CO₃²⁸⁺ as an even chain: a lower bound from the local energy of a Jastrow function, built term by term from a shortlist

Two electrons move around these fixed nuclei, with positions (x, y, z) in bohr:
  1: charge 6 at (0, 0, −0.316)
  2: charge 8 at (0, 0, −0.136)
  3: charge 8 at (0, 0, 0.044)
  4: charge 8 at (0, 0, 0.224)
E is the ground-state energy. In atomic units, without the constant repulsion between the nuclei, H = −∇²/2 + V, where ∇ acts on the coordinates of both electrons, u is the distance between them, and V is 1/u plus the sum over electrons and nuclei of −(charge)/(distance). Write Δ for ∇².
A variational calculation with many Gaussians gives −268.877, a little above E (computed). The task is to prove a lower bound without a basis set.

Terms that are alike share a coefficient, and are written as sums:
  Σ is over all the nuclei
  Σ_A is over nucleus 1
  Σ_B is over nucleus 2
  Σ_C is over nucleus 3
  Σ_D is over nucleus 4
  Σ_K is over the pair (1, 2), 0.18 apart
  Σ_L is over the pair (2, 3), 0.18 apart
  Σ_M is over the pair (3, 4), 0.18 apart
Inside a sum, a is an electron's distance from the first nucleus and b from the second. So |∇a| = 1 and Δa = 2/a, and c = ∇a·∇b is the cosine of the angle between the directions to the two nuclei. Also r² = x² + y² + z². A term for one electron stands for its sum over both.
Terms for both electrons depend on u and, inside a sum, on the electrons' distances a₁ and a₂ from the nucleus, on Hylleraas's coordinates s = a₁ + a₂ and t = a₁ − a₂, and on the scalar product h of their positions measured from it. In those terms p = a₁a₂, and c is instead h/p, the cosine of the angle between the electrons. Then
  |∇s|² = 2, |∇t|² = 2, |∇u|² = 2, |∇h|² = (s² + t²)/2, ∇s·∇t = 0, ∇s·∇u = s(1 − c)/u, ∇s·∇h = sc, ∇t·∇u = t(1 + c)/u, ∇t·∇h = −tc, ∇u·∇h = −u, Δs = 2s/p, Δt = −2t/p, Δu = 4/u, Δh = 0.
They may also use w = z/(0.02 + r²), with a subscript for the electron.

The local energy of φ = exp(−S) is
  W = Hφ/φ = V + ΔS/2 − |∇S|²/2.
For any state ψ, integration by parts gives ⟨ψ|H − W|ψ⟩ = ∫|∇ψ − ψ∇φ/φ|²/2 ≥ 0, so E ≥ inf W (Barta's inequality). Here S must be finite inside the region. It may have cusps, but no kink across a surface, which would add a delta function to W. W is concave in the coefficients of S, so optimizing them is a convex problem with one constraint for each configuration, and only a few constraints are active. Adding a multiple of f to S changes W at the rate Δf/2 − ∇S·∇f. It can raise the best bound by at most its coefficient times the sum of these rates, weighted by the active constraints' Lagrange multipliers. Limits are for ε → 0⁺. Where W diverges, the constraint is that its leading coefficient is not negative, and the rates are those of that coefficient. The rates use the printed coefficients. Multipliers and optimized values are only computed. The multipliers add up to 1, apart from those where W diverges, and negligible ones are left out. “Proved” means that W ≥ the bound was verified for all configurations by interval arithmetic on boxes, with 1/r as a coordinate far away, and with each pole bounded through its coefficient. In six dimensions that is costly, so only the last S is proved. To keep it affordable, the optimization holds the coefficient of each pole at a nucleus above 0.096, and that of 1/u above 0.15. The proved bound is rounded down, and the gaps and the final percentage come from the printed energies.

Start with S = α Σ_A(a) + β Σ_B(a) + γ Σ_C(a) + δ Σ_D(a), a product of orbitals on all the nuclei. W's poles at the nuclei must not be negative, so α ≥ 6, β ≥ 8, γ ≥ 8 and δ ≥ 8. But far away all the ∇a are parallel, so |∇S|² tends to at least 1800, and the best bound is only −900. S needs each cusp only near its own nucleus.

The first new term comes from a scan of logarithms and reciprocals of sums over the nuclei, with constants sized from the charges and the variational calculation. Every candidate in turn is added, with all the coefficients roughly optimized, and one is picked by how much of the gap to the computed E it closes, with a penalty for its length. The other candidates shown are sampled afterwards, favouring those that gain, but leaving out any that beat it or nearly tie.

Round 1. About 220 candidates are tried for a term ηf, including these:
  f = ln(Σ(1/(0.05 + a²))), for which, with m for the sum, ∇m = Σ((−2a/(0.05 + a²)²)∇a), Δm = Σ(8a²/(0.05 + a²)³ − 6/(0.05 + a²)²) and Δf = Δm/m − |∇m|²/m².
  f = 1/Σ(1/(0.5 + a)), for which, with m for the sum, ∇m = Σ((−1/(0.5 + a)²)∇a), Δm = Σ(2/(0.5 + a)³ − 2/(a(0.5 + a)²)) and Δf = 2|∇m|²/m³ − Δm/m².
  f = ln(Σ(1/(0.5 + a))), for which, with m for the sum, ∇m = Σ((−1/(0.5 + a)²)∇a), Δm = Σ(2/(0.5 + a)³ − 2/(a(0.5 + a)²)) and Δf = Δm/m − |∇m|²/m².
  f = ln(0.5 Σ_A(exp(−10a)) + Σ_B(exp(−10a)) + Σ_C(exp(−10a)) + Σ_D(exp(−10a))).
  f = ln(Σ_A(exp(−15a)) + Σ_B(exp(−15a)) + 1.5 Σ_C(exp(−15a)) + Σ_D(exp(−15a))).
With all the coefficients optimized again:
  f | best η | bound
  ln(Σ(1/(0.05 + a²))) | no gain (meaning under about 1% of what is left to gain)
  1/Σ(1/(0.5 + a)) | 96 | −289
  ln(Σ(1/(0.5 + a))) | −16 | −298
  ln(0.5 Σ_A(exp(−10a)) + Σ_B(exp(−10a)) + Σ_C(exp(−10a)) + Σ_D(exp(−10a))) | −0.87 | −278
  ln(Σ_A(exp(−15a)) + Σ_B(exp(−15a)) + 1.5 Σ_C(exp(−15a)) + Σ_D(exp(−15a))) | −0.53 | −290
Keep ln(0.5 Σ_A(exp(−10a)) + Σ_B(exp(−10a)) + Σ_C(exp(−10a)) + Σ_D(exp(−10a))), so that S = α Σ_A(a) + β Σ_B(a) + γ Σ_C(a) + δ Σ_D(a) + η ln(0.5 Σ_A(exp(−10a)) + Σ_B(exp(−10a)) + Σ_C(exp(−10a)) + Σ_D(exp(−10a))).
Refined further, the optimum has η ≈ −0.872, δ ≈ 1.83, γ ≈ 1.62, β ≈ 1.27 and α ≈ 1.47, and before rounding gives inf W ≈ −278.3 (computed), which leaves a gap of 9.4 to the computed E.
At the optimum, the active constraints are:
  (1) electron 1 at (−0.1, 0, 0.06), 0.10 from nucleus 3; electron 2 at (0.12, 0, −0.02), 0.14 from nucleus 3; u ≈ 0.23: multiplier 0.38
  (2) electron 1 at (−0.12, 0, 0), 0.13 from nucleus 3; electron 2 at (0.12, 0, 0), 0.13 from nucleus 3; u ≈ 0.24: multiplier 0.28
  (3) electron 1 at (0.001, 0, 0.079), 0.035 from nucleus 3; electron 2 at (0, 0, −0.173), 0.037 from nucleus 2; u ≈ 0.25: multiplier 0.21
  (4) electron 1 at (0, 0, 0.33), 0.11 from nucleus 4; electron 2 at (0.09, 0, −0.03), 0.12 from nucleus 3; u ≈ 0.37: multiplier 0.13

Later terms often gain nothing until others are there, so a larger search, which is not shown, first makes a shortlist. From about 350 simple terms, sized in the same way, it adds many to S, picking each to reduce the mean square of W's shortfall below a goal near the computed E. It then drops the least useful of them until eight are left, and repeats the adding and dropping twice more.
The later rounds go back to the S of round 1, and only decide in what order to add these terms, and when to stop. Each optimizes roughly with every unused one, then fully with the three that look best, and keeps the best of those. Their pairs are tried too, and the best pair is kept instead if it does clearly better and none of the three gains much alone. Only then are the pairs shown, without near-ties. A few other terms are drawn at random for comparison. They are never kept, and are left out if they nearly tie with the best of the three, or beat it.

Round 2. The shortlist has eight candidates for a term ζf, and these look best:
  f = ln(Σ_A(exp(−15a)) + Σ_B(exp(−15a)) + 30 Σ_C(exp(−15a)) + Σ_D(exp(−15a))).
  f = ln(Σ_A(exp(−10a)) + Σ_B(exp(−10a)) + Σ_C(exp(−10a)) + 2 Σ_D(exp(−10a))).
  f = ln(0.3 + u), Δf = 4/(u(0.3 + u)) − 2/(0.3 + u)².
Others, for comparison:
  f = z²/(0.03 + r²)², Δf = 2/(0.03 + r²)² − 28z²/(0.03 + r²)³ + 24r²z²/(0.03 + r²)⁴.
  f = Σ_K((a − b)³), Δf = Σ_K(−6a²/b + 30a + 6b²/a − 30b − 12ac + 12bc).
One term drawn for comparison is left out, because its weighted sum of rates is unreliable.
With all the coefficients optimized again:
  f | rates at (1), (2), (3), (4) | weighted sum | best ζ | bound
  ln(Σ_A(exp(−15a)) + Σ_B(exp(−15a)) + 30 Σ_C(exp(−15a)) + Σ_D(exp(−15a))) | 43, 67, −330, 130 | −17 | −0.083 | −277.4
  ln(Σ_A(exp(−10a)) + Σ_B(exp(−10a)) + Σ_C(exp(−10a)) + 2 Σ_D(exp(−10a))) | 62, 78, −220, 78 | 9.3 | 0.28 | −276.9
  ln(0.3 + u) | −25, −27, −20, −20 | −24 | −0.077 | −276.8
  z²/(0.03 + r²)² | 630, 1000, −2200, 650 | 140 | no gain
  Σ_K((a − b)³) | 0.15, 0.22, 1.0, −0.027 | 0.33 | 1.3 | −278.1
Keep ln(0.3 + u), so that S = α Σ_A(a) + β Σ_B(a) + γ Σ_C(a) + δ Σ_D(a) + η ln(0.5 Σ_A(exp(−10a)) + Σ_B(exp(−10a)) + Σ_C(exp(−10a)) + Σ_D(exp(−10a))) + ζ ln(0.3 + u).
Refined further, the optimum has ζ ≈ −0.0795, η ≈ −0.879, δ ≈ 1.9, γ ≈ 1.58, β ≈ 1.23 and α ≈ 1.45, and before rounding gives inf W ≈ −276.8 (computed), which leaves a gap of 7.9.
At the optimum, the active constraints are:
  (1) electron 1 at (0.056, 0, 0.072), 0.063 from nucleus 3; electron 2 at (0.119, 0, −0.061), 0.14 from nucleus 2; u ≈ 0.15: multiplier 0.5
  (2) electron 1 at (0.08, 0, −0.03), 0.11 from nucleus 3; electron 2 at (0, 0, 0.34), 0.12 from nucleus 4; u ≈ 0.38: multiplier 0.24
  (3) electron 1 at (0.01, 0, −0.18), 0.045 from nucleus 2; electron 2 at (0.07, 0, 0.06), 0.072 from nucleus 3; u ≈ 0.25: multiplier 0.23
  (4) electron 1 at (−0.11, 0, −0.01), 0.12 from nucleus 3; electron 2 at (0.11, 0, −0.01), 0.12 from nucleus 3; u ≈ 0.22: multiplier 0.03

Round 3. The shortlist has seven candidates for a term κf, and these look best:
  f = ln(0.1 Σ_A(exp(−8a)) + Σ_B(exp(−8a)) + Σ_C(exp(−8a)) + Σ_D(exp(−8a))).
  f = ln(Σ_A(exp(−10a)) + Σ_B(exp(−10a)) + Σ_C(exp(−10a)) + 2 Σ_D(exp(−10a))).
  f = ln(Σ(1/(0.2 + a))), for which, with m for the sum, ∇m = Σ((−1/(0.2 + a)²)∇a), Δm = Σ(2/(0.2 + a)³ − 2/(a(0.2 + a)²)) and Δf = Δm/m − |∇m|²/m².
Others, for comparison:
  f = Σ_B(a²/(0.03 + a)), Δf = Σ_B(6/(0.03 + a) − 6a/(0.03 + a)² + 2a²/(0.03 + a)³).
  f = Σ_A(t²/(0.3 + u)²), Δf = Σ_A(4/(0.3 + u)² − 4t²/(p(0.3 + u)²) − 8t²(2 + c)/(u(0.3 + u)³) + 12t²/(0.3 + u)⁴).
  f = (w₁ − w₂)².
  f = Σ_B(u³/(0.5 + s)³), Δf = Σ_B(24u/(0.5 + s)³ − 18su(1 − c)/(0.5 + s)⁴ − 6su³/(p(0.5 + s)⁴) + 24u³/(0.5 + s)⁵).
With all the coefficients optimized again:
  f | rates at (1), (2), (3), (4) | weighted sum | best κ | bound
  ln(0.1 Σ_A(exp(−8a)) + Σ_B(exp(−8a)) + Σ_C(exp(−8a)) + Σ_D(exp(−8a))) | −0.94, 59, −77, 39 | −2.9 | −0.26 | −276.3
  ln(Σ_A(exp(−10a)) + Σ_B(exp(−10a)) + Σ_C(exp(−10a)) + 2 Σ_D(exp(−10a))) | 13, 76, −82, 63 | 7.8 | 0.32 | −275.5
  ln(Σ(1/(0.2 + a))) | 2.2, 23, −20, 13 | 2.4 | 0.19 | −276.5
  Σ_B(a²/(0.03 + a)) | −1.24, −9.17, 12.7, 0.271 | 0.11 | no gain
  Σ_A(t²/(0.3 + u)²) | −0.21, −15, −26, 7.4 | −9.5 | −0.061 | −276.5
  (w₁ − w₂)² | −2000, 550, −3100, 1900 | −1500 | −0.00019 | −276.6
  Σ_B(u³/(0.5 + s)³) | 2.2, −1.0, −2.7, −1.3 | 0.2 | no gain
Keep ln(Σ_A(exp(−10a)) + Σ_B(exp(−10a)) + Σ_C(exp(−10a)) + 2 Σ_D(exp(−10a))), so that S = α Σ_A(a) + β Σ_B(a) + γ Σ_C(a) + δ Σ_D(a) + η ln(0.5 Σ_A(exp(−10a)) + Σ_B(exp(−10a)) + Σ_C(exp(−10a)) + Σ_D(exp(−10a))) + ζ ln(0.3 + u) + κ ln(Σ_A(exp(−10a)) + Σ_B(exp(−10a)) + Σ_C(exp(−10a)) + 2 Σ_D(exp(−10a))).
Refined further, the optimum has κ ≈ 0.315, ζ ≈ −0.123, η ≈ −1.17, δ ≈ 2.15, γ ≈ 1.46, β ≈ 1.2 and α ≈ 1.57, and before rounding gives inf W ≈ −275.6 (computed), which leaves a gap of 6.7.
At the optimum, the active constraints are:
  (1) electron 1 at (0.09, 0, 0.086), 0.099 from nucleus 3; electron 2 at (0.076, 0, −0.207), 0.10 from nucleus 2; u ≈ 0.29: multiplier 0.39
  (2) electron 1 at (0.088, 0, 0.096), 0.10 from nucleus 3; electron 2 at (0.073, 0, −0.04), 0.11 from nucleus 3; u ≈ 0.14: multiplier 0.39
  (3) electron 1 at (0.06, 0, −0.03), 0.095 from nucleus 3; electron 2 at (0, 0, 0.33), 0.11 from nucleus 4; u ≈ 0.36: multiplier 0.22
  (4) electron 1 at (ε, 0, 0.044), on nucleus 3; electron 2 at (0.5, 0, 0.37), 0.52 from nucleus 4; u ≈ 0.60: εW → γ − 7.44η − 6.57κ − 8 (to three digits), multiplier 1.9
  (5) electron 1 at (ε, 0, −0.136), on nucleus 2; electron 2 at (0.13, 0, 0.04), 0.13 from nucleus 3; u ≈ 0.22: εW → β − 7.84η − 7.22κ − 8 (to three digits), multiplier 1.8

Round 4. The shortlist has six candidates for a term νf, and these look best:
  f = ln(Σ_A(exp(−15a)) + Σ_B(exp(−15a)) + 30 Σ_C(exp(−15a)) + Σ_D(exp(−15a))).
  f = ln(Σ(1/(0.005 + a²))), for which, with m for the sum, ∇m = Σ((−2a/(0.005 + a²)²)∇a), Δm = Σ(8a²/(0.005 + a²)³ − 6/(0.005 + a²)²) and Δf = Δm/m − |∇m|²/m².
  f = ln(Σ_A(exp(−8a)) + Σ_B(exp(−8a)) + Σ_C(exp(−8a)) + 0.5 Σ_D(exp(−8a))).
Another, for comparison:
  f = Σ_A(t⁴/(0.5 + s)⁴), Δf = Σ_A(24t²/(0.5 + s)⁴ − 8t⁴/(p(0.5 + s)⁴) − 8st⁴/(p(0.5 + s)⁵) + 40t⁴/(0.5 + s)⁶).
With all the coefficients optimized again:
  f | rates at (1), (2), (3), (4), (5) | weighted sum | best ν | bound
  ln(Σ_A(exp(−15a)) + Σ_B(exp(−15a)) + 30 Σ_C(exp(−15a)) + Σ_D(exp(−15a))) | 77, −40, 69, −15, −4.9 | −7.7 | −0.075 | −275.3
  ln(Σ(1/(0.005 + a²))) | 79, 69, 100, 0, 0 | 80 | 0.040 | −274.4
  ln(Σ_A(exp(−8a)) + Σ_B(exp(−8a)) + Σ_C(exp(−8a)) + 0.5 Σ_D(exp(−8a))) | 15, 5.2, 45, −5.7, −5.3 | −2.6 | −0.27 | −275.1
  Σ_A(t⁴/(0.5 + s)⁴) | −0.046, 0.083, −0.19, 0, 0 | −0.027 | no gain
Keep ln(Σ(1/(0.005 + a²))), so that S = α Σ_A(a) + β Σ_B(a) + γ Σ_C(a) + δ Σ_D(a) + η ln(0.5 Σ_A(exp(−10a)) + Σ_B(exp(−10a)) + Σ_C(exp(−10a)) + Σ_D(exp(−10a))) + ζ ln(0.3 + u) + κ ln(Σ_A(exp(−10a)) + Σ_B(exp(−10a)) + Σ_C(exp(−10a)) + 2 Σ_D(exp(−10a))) + ν ln(Σ(1/(0.005 + a²))).
Refined further, the optimum has ν ≈ 0.0389, κ ≈ 0.418, ζ ≈ −0.102, η ≈ −1.33, δ ≈ 2.09, γ ≈ 1.43, β ≈ 0.992 and α ≈ 1.66, and before rounding gives inf W ≈ −274.4 (computed), which leaves a gap of 5.5.
At the optimum, the active constraints are:
  (1) electron 1 at (0.04, 0, −0.04), 0.093 from nucleus 3; electron 2 at (0.12, 0, 0.11), 0.14 from nucleus 3; u ≈ 0.17: multiplier 0.28
  (2) electron 1 at (0.02, 0, −0.17), 0.039 from nucleus 2; electron 2 at (0.1, 0, 0.1), 0.11 from nucleus 3; u ≈ 0.28: multiplier 0.18
  (3) electron 1 at (0.045, 0, 0.07), 0.052 from nucleus 3; electron 2 at (0.199, 0, 0.104), 0.21 from nucleus 3; u ≈ 0.16: multiplier 0.15
  (4) electron 1 at (0.031, 0, 0.085), 0.051 from nucleus 3; electron 2 at (0.009, 0, 0.363), 0.14 from nucleus 4; u ≈ 0.28: multiplier 0.14
  (5) electron 1 at (0.1, 0, 0.1), 0.11 from nucleus 3; electron 2 at (0.11, 0, −0.23), 0.14 from nuclei 1 and 2; u ≈ 0.33: multiplier 0.14
  (6) electron 1 at (0.03, 0, −0.01), 0.062 from nucleus 3; electron 2 at (0.1, 0, −0.23), 0.13 from nucleus 1; u ≈ 0.23: multiplier 0.11

Round 5. The shortlist has five candidates for a term τf, and these look best:
  f = Σ(t²/((0.2 + s)(0.2 + u))).
  f = ln(Σ_A(exp(−8a)) + Σ_B(exp(−8a)) + Σ_C(exp(−8a)) + 0.5 Σ_D(exp(−8a))).
  f = ln(0.1 Σ_A(exp(−8a)) + Σ_B(exp(−8a)) + Σ_C(exp(−8a)) + Σ_D(exp(−8a))).
Others, for comparison:
  f = Σ_M(a/(a + b)), Δf = Σ_M(2/(a(a + b)) − 2(2 + c)/(a + b)² − 2a/(b(a + b)²) + 4a(1 + c)/(a + b)³).
  f = Σ_B(t²/(0.5 + s)³), Δf = Σ_B(4/(0.5 + s)³ − 4t²/(p(0.5 + s)³) − 6st²/(p(0.5 + s)⁴) + 24t²/(0.5 + s)⁵).
  f = Σ_L(1/(0.003 + ab)), Δf = Σ_L(−2a/(b(0.003 + ab)²) − 2b/(a(0.003 + ab)²) − 2c/(0.003 + ab)² + 2a²/(0.003 + ab)³ + 2b²/(0.003 + ab)³ + 4abc/(0.003 + ab)³).
With all the coefficients optimized again:
  f | rates at (1), (2), (3), (4), (5), (6) | weighted sum | best τ | bound
  Σ(t²/((0.2 + s)(0.2 + u))) | −13, −49, −28, −43, −2.1, −28 | −26 | −0.045 | −273.7
  ln(Σ_A(exp(−8a)) + Σ_B(exp(−8a)) + Σ_C(exp(−8a)) + 0.5 Σ_D(exp(−8a))) | −0.185, −53.4, 16.6, 21.7, 42.8, −33.0 | −1.8 | −0.20 | −274.1
  ln(0.1 Σ_A(exp(−8a)) + Σ_B(exp(−8a)) + Σ_C(exp(−8a)) + Σ_D(exp(−8a))) | −4.0, −64, 16, 16, 56, −15 | −1.8 | −0.22 | −274.1
  Σ_M(a/(a + b)) | −1.7, −13, 12, 29, −12, 14 | 2.9 | 0.051 | −274.3
  Σ_B(t²/(0.5 + s)³) | −3.4, −14, 1.2, −0.12, 3.8, 4.0 | −2.3 | no gain
  Σ_L(1/(0.003 + ab)) | 110, 15000, 10000, 9000, 6100, −1500 | 6200 | 0.000017 | −274.3
Keep Σ(t²/((0.2 + s)(0.2 + u))), so that S = α Σ_A(a) + β Σ_B(a) + γ Σ_C(a) + δ Σ_D(a) + η ln(0.5 Σ_A(exp(−10a)) + Σ_B(exp(−10a)) + Σ_C(exp(−10a)) + Σ_D(exp(−10a))) + ζ ln(0.3 + u) + κ ln(Σ_A(exp(−10a)) + Σ_B(exp(−10a)) + Σ_C(exp(−10a)) + 2 Σ_D(exp(−10a))) + ν ln(Σ(1/(0.005 + a²))) + τ Σ(t²/((0.2 + s)(0.2 + u))).
Refined further, the optimum has τ ≈ −0.0446, ν ≈ 0.0393, κ ≈ 0.418, ζ ≈ −0.0976, η ≈ −1.32, δ ≈ 2.16, γ ≈ 1.43, β ≈ 0.997 and α ≈ 1.72, and before rounding gives inf W ≈ −273.7 (computed), which leaves a gap of 4.8.
At the optimum, the active constraints with the largest multipliers are:
  (1) electron 1 at (0.13, 0, 0.1), 0.14 from nucleus 3; electron 2 at (0.14, 0, −0.23), 0.16 from nucleus 1; u ≈ 0.33: multiplier 0.36
  (2) electron 1 at (0.024, 0, −0.165), 0.038 from nucleus 2; electron 2 at (0.01, 0, −0.015), 0.060 from nucleus 3; u ≈ 0.15: multiplier 0.17
  (3) electron 1 at (0.051, 0, 0.074), 0.059 from nucleus 3; electron 2 at (−0.02, 0.029, −0.035), 0.086 from nucleus 3; u ≈ 0.13: multiplier 0.11
  (4) electron 1 at (0.007, 0.045, 0.074), 0.055 from nucleus 3; electron 2 at (0.111, 0, 0.104), 0.13 from nucleus 3; u ≈ 0.12: multiplier 0.11

Round 6. The shortlist has four candidates for a term ξf, and these look best:
  f = ln(Σ_A(exp(−15a)) + Σ_B(exp(−15a)) + 30 Σ_C(exp(−15a)) + Σ_D(exp(−15a))).
  f = ln(0.1 Σ_A(exp(−8a)) + Σ_B(exp(−8a)) + Σ_C(exp(−8a)) + Σ_D(exp(−8a))).
  f = ln(Σ_A(exp(−8a)) + Σ_B(exp(−8a)) + Σ_C(exp(−8a)) + 0.5 Σ_D(exp(−8a))).
Another, for comparison:
  f = Σ_A(u/(0.1 + s)), Δf = Σ_A(4/(u(0.1 + s)) − 2s(1 − c)/(u(0.1 + s)²) − 2su/(p(0.1 + s)²) + 4u/(0.1 + s)³).
With all the coefficients optimized again:
  f | best ξ | bound
  ln(Σ_A(exp(−15a)) + Σ_B(exp(−15a)) + 30 Σ_C(exp(−15a)) + Σ_D(exp(−15a))) | −0.025 | −273.6
  ln(0.1 Σ_A(exp(−8a)) + Σ_B(exp(−8a)) + Σ_C(exp(−8a)) + Σ_D(exp(−8a))) | −0.20 | −273.5
  ln(Σ_A(exp(−8a)) + Σ_B(exp(−8a)) + Σ_C(exp(−8a)) + 0.5 Σ_D(exp(−8a))) | −0.12 | −273.6
  Σ_A(u/(0.1 + s)) | 0.039 | −273.6
Some pairs, as ξf + θg:
  f | g | best ξ, θ | bound
  ln(0.1 Σ_A(exp(−8a)) + Σ_B(exp(−8a)) + Σ_C(exp(−8a)) + Σ_D(exp(−8a))) | ln(Σ_A(exp(−8a)) + Σ_B(exp(−8a)) + Σ_C(exp(−8a)) + 0.5 Σ_D(exp(−8a))) | −0.21, −0.19 | −273.2
  ln(0.1 Σ_A(exp(−8a)) + Σ_B(exp(−8a)) + Σ_C(exp(−8a)) + Σ_D(exp(−8a))) | ln(Σ_A(exp(−15a)) + Σ_B(exp(−15a)) + 30 Σ_C(exp(−15a)) + Σ_D(exp(−15a))) | −0.18, −0.0089 | −273.5
  ln(Σ_A(exp(−8a)) + Σ_B(exp(−8a)) + Σ_C(exp(−8a)) + 0.5 Σ_D(exp(−8a))) | ln(Σ_A(exp(−15a)) + Σ_B(exp(−15a)) + 30 Σ_C(exp(−15a)) + Σ_D(exp(−15a))) | −0.17, −0.035 | −273.4
Keep ln(0.1 Σ_A(exp(−8a)) + Σ_B(exp(−8a)) + Σ_C(exp(−8a)) + Σ_D(exp(−8a))) and ln(Σ_A(exp(−8a)) + Σ_B(exp(−8a)) + Σ_C(exp(−8a)) + 0.5 Σ_D(exp(−8a))), so that S = α Σ_A(a) + β Σ_B(a) + γ Σ_C(a) + δ Σ_D(a) + η ln(0.5 Σ_A(exp(−10a)) + Σ_B(exp(−10a)) + Σ_C(exp(−10a)) + Σ_D(exp(−10a))) + ζ ln(0.3 + u) + κ ln(Σ_A(exp(−10a)) + Σ_B(exp(−10a)) + Σ_C(exp(−10a)) + 2 Σ_D(exp(−10a))) + ν ln(Σ(1/(0.005 + a²))) + τ Σ(t²/((0.2 + s)(0.2 + u))) + ξ ln(0.1 Σ_A(exp(−8a)) + Σ_B(exp(−8a)) + Σ_C(exp(−8a)) + Σ_D(exp(−8a))) + θ ln(Σ_A(exp(−8a)) + Σ_B(exp(−8a)) + Σ_C(exp(−8a)) + 0.5 Σ_D(exp(−8a))).
Refined further, the optimum has θ ≈ −0.19, ξ ≈ −0.215, τ ≈ −0.0361, ν ≈ 0.0354, κ ≈ 0.408, ζ ≈ −0.0974, η ≈ −1.03, δ ≈ 2, γ ≈ 1.25, β ≈ 0.907 and α ≈ 1.51, and before rounding gives inf W ≈ −273.2 (computed), which leaves a gap of 4.3.
At the optimum, the active constraints with the largest multipliers are:
  (1) electron 1 at (0.11, 0, 0.1), 0.12 from nucleus 3; electron 2 at (−0.04, 0.11, 0.1), 0.13 from nucleus 3; u ≈ 0.19: multiplier 0.273
  (2) electron 1 at (0.039, 0, −0.157), 0.044 from nucleus 2; electron 2 at (0.039, 0, 0.006), 0.054 from nucleus 3; u ≈ 0.16: multiplier 0.19
  (3) electron 1 at (0.055, 0.056, −0.028), 0.11 from nucleus 3; electron 2 at (0.107, 0, 0.107), 0.12 from nucleus 3; u ≈ 0.16: multiplier 0.18
  (4) electron 1 at (0.05, 0, 0.02), 0.055 from nucleus 3; electron 2 at (0.11, 0, −0.23), 0.14 from nuclei 1 and 2; u ≈ 0.26: multiplier 0.15

Round 7. The shortlist has two candidates for a term ωf:
  f = ln(Σ(1/(0.2 + a))).
  f = ln(Σ_A(exp(−15a)) + Σ_B(exp(−15a)) + 30 Σ_C(exp(−15a)) + Σ_D(exp(−15a))).
Others, for comparison:
  f = ln(Σ_A(exp(−8a)) + 0.2 Σ_B(exp(−8a)) + Σ_C(exp(−8a)) + Σ_D(exp(−8a))).
  f = Σ_L((a − b)²/(a + b)²), Δf = Σ_L(4(a − b)/(a(a + b)²) − 4(a − b)/(b(a + b)²) + 4(1 − c)/(a + b)² − 4(a − b)²/(a(a + b)³) − 4(a − b)²/(b(a + b)³) + 12(1 + c)(a − b)²/(a + b)⁴).
  f = Σ_A(ln(0.2 + s)), Δf = Σ_A(2s/(p(0.2 + s)) − 2/(0.2 + s)²).
With all the coefficients optimized again:
  f | best ω | bound
  ln(Σ(1/(0.2 + a))) | 0.58 | −272.2
  ln(Σ_A(exp(−15a)) + Σ_B(exp(−15a)) + 30 Σ_C(exp(−15a)) + Σ_D(exp(−15a))) | −0.023 | −273.1
  ln(Σ_A(exp(−8a)) + 0.2 Σ_B(exp(−8a)) + Σ_C(exp(−8a)) + Σ_D(exp(−8a))) | −0.083 | −273.0
  Σ_L((a − b)²/(a + b)²) | 0.011 | −273.1
  Σ_A(ln(0.2 + s)) | no gain
Keep ln(Σ(1/(0.2 + a))), so that S = α Σ_A(a) + β Σ_B(a) + γ Σ_C(a) + δ Σ_D(a) + η ln(0.5 Σ_A(exp(−10a)) + Σ_B(exp(−10a)) + Σ_C(exp(−10a)) + Σ_D(exp(−10a))) + ζ ln(0.3 + u) + κ ln(Σ_A(exp(−10a)) + Σ_B(exp(−10a)) + Σ_C(exp(−10a)) + 2 Σ_D(exp(−10a))) + ν ln(Σ(1/(0.005 + a²))) + τ Σ(t²/((0.2 + s)(0.2 + u))) + ξ ln(0.1 Σ_A(exp(−8a)) + Σ_B(exp(−8a)) + Σ_C(exp(−8a)) + Σ_D(exp(−8a))) + θ ln(Σ_A(exp(−8a)) + Σ_B(exp(−8a)) + Σ_C(exp(−8a)) + 0.5 Σ_D(exp(−8a))) + ω ln(Σ(1/(0.2 + a))).
Refined further, the optimum has ω ≈ 0.58, θ ≈ −0.46, ξ ≈ −0.379, τ ≈ −0.038, ν ≈ 0.0241, κ ≈ 0.303, ζ ≈ −0.0979, η ≈ −0.722, δ ≈ 1.76, γ ≈ 1.26, β ≈ 1.07 and α ≈ 1.25, and before rounding gives inf W ≈ −272.2 (computed), which leaves a gap of 3.3.
At the optimum, the active constraints with the largest multipliers, apart from those where W diverges, are:
  (1) electron 1 at (−0.03, 0.13, 0.09), 0.14 from nucleus 3; electron 2 at (0.14, 0, 0.09), 0.15 from nucleus 3; u ≈ 0.21: multiplier 0.381
  (2) electron 1 at (0.069, 0.058, 0.109), 0.11 from nucleus 3; electron 2 at (0.097, 0, −0.032), 0.12 from nucleus 3; u ≈ 0.16: multiplier 0.25
  (3) electron 1 at (0, 0, −0.172), 0.036 from nucleus 2; electron 2 at (0, 0, −0.003), 0.047 from nucleus 3; u ≈ 0.17: multiplier 0.16
  (4) electron 1 at (0.037, 0, 0.068), 0.044 from nucleus 3; electron 2 at (0.145, 0, 0.105), 0.16 from nucleus 3; u ≈ 0.11: multiplier 0.1

Round 8. The shortlist has one candidate for a term σf:
  f = ln(Σ_A(exp(−15a)) + Σ_B(exp(−15a)) + 30 Σ_C(exp(−15a)) + Σ_D(exp(−15a))).
Another, for comparison:
  f = Σ_L(1/(a + b)), Δf = Σ_L(−2/(a(a + b)²) − 2/(b(a + b)²) + 4(1 + c)/(a + b)³).
With all the coefficients optimized again:
  f | best σ | bound
  ln(Σ_A(exp(−15a)) + Σ_B(exp(−15a)) + 30 Σ_C(exp(−15a)) + Σ_D(exp(−15a))) | −0.043 | −271.5
  Σ_L(1/(a + b)) | no gain
Keep ln(Σ_A(exp(−15a)) + Σ_B(exp(−15a)) + 30 Σ_C(exp(−15a)) + Σ_D(exp(−15a))), so that S = α Σ_A(a) + β Σ_B(a) + γ Σ_C(a) + δ Σ_D(a) + η ln(0.5 Σ_A(exp(−10a)) + Σ_B(exp(−10a)) + Σ_C(exp(−10a)) + Σ_D(exp(−10a))) + ζ ln(0.3 + u) + κ ln(Σ_A(exp(−10a)) + Σ_B(exp(−10a)) + Σ_C(exp(−10a)) + 2 Σ_D(exp(−10a))) + ν ln(Σ(1/(0.005 + a²))) + τ Σ(t²/((0.2 + s)(0.2 + u))) + ξ ln(0.1 Σ_A(exp(−8a)) + Σ_B(exp(−8a)) + Σ_C(exp(−8a)) + Σ_D(exp(−8a))) + θ ln(Σ_A(exp(−8a)) + Σ_B(exp(−8a)) + Σ_C(exp(−8a)) + 0.5 Σ_D(exp(−8a))) + ω ln(Σ(1/(0.2 + a))) + σ ln(Σ_A(exp(−15a)) + Σ_B(exp(−15a)) + 30 Σ_C(exp(−15a)) + Σ_D(exp(−15a))).
Refined further, the optimum has σ ≈ −0.0426, ω ≈ 0.63, θ ≈ −0.529, ξ ≈ −0.521, τ ≈ −0.0324, ν ≈ 0.0223, κ ≈ 0.252, ζ ≈ −0.0935, η ≈ −0.512, δ ≈ 1.6, γ ≈ 0.799, β ≈ 1.03 and α ≈ 1.17, and before rounding gives inf W ≈ −271.46 (computed), which leaves a gap of 2.6.

With the coefficients rounded one at a time, optimizing the rest again, and with room left for the interval arithmetic,
  S = 1.17 Σ_A(a) + 1.037 Σ_B(a) + 0.85 Σ_C(a) + 1.6 Σ_D(a) − 0.546 ln(0.5 Σ_A(exp(−10a)) + Σ_B(exp(−10a)) + Σ_C(exp(−10a)) + Σ_D(exp(−10a))) − 0.09 ln(0.3 + u) + 0.25 ln(Σ_A(exp(−10a)) + Σ_B(exp(−10a)) + Σ_C(exp(−10a)) + 2 Σ_D(exp(−10a))) + 0.022 ln(Σ(1/(0.005 + a²))) − 0.03 Σ(t²/((0.2 + s)(0.2 + u))) − 0.5 ln(0.1 Σ_A(exp(−8a)) + Σ_B(exp(−8a)) + Σ_C(exp(−8a)) + Σ_D(exp(−8a))) − 0.5 ln(Σ_A(exp(−8a)) + Σ_B(exp(−8a)) + Σ_C(exp(−8a)) + 0.5 Σ_D(exp(−8a))) + 0.63 ln(Σ(1/(0.2 + a))) − 0.04 ln(Σ_A(exp(−15a)) + Σ_B(exp(−15a)) + 30 Σ_C(exp(−15a)) + Σ_D(exp(−15a)))
is proved to give E ≥ −272.4. Less room was tried first, but a trial run of the proof failed or looked too costly. Without the electrons' repulsion the energy would be −274.82 (computed), so the bound recovers about 41% of what the repulsion adds.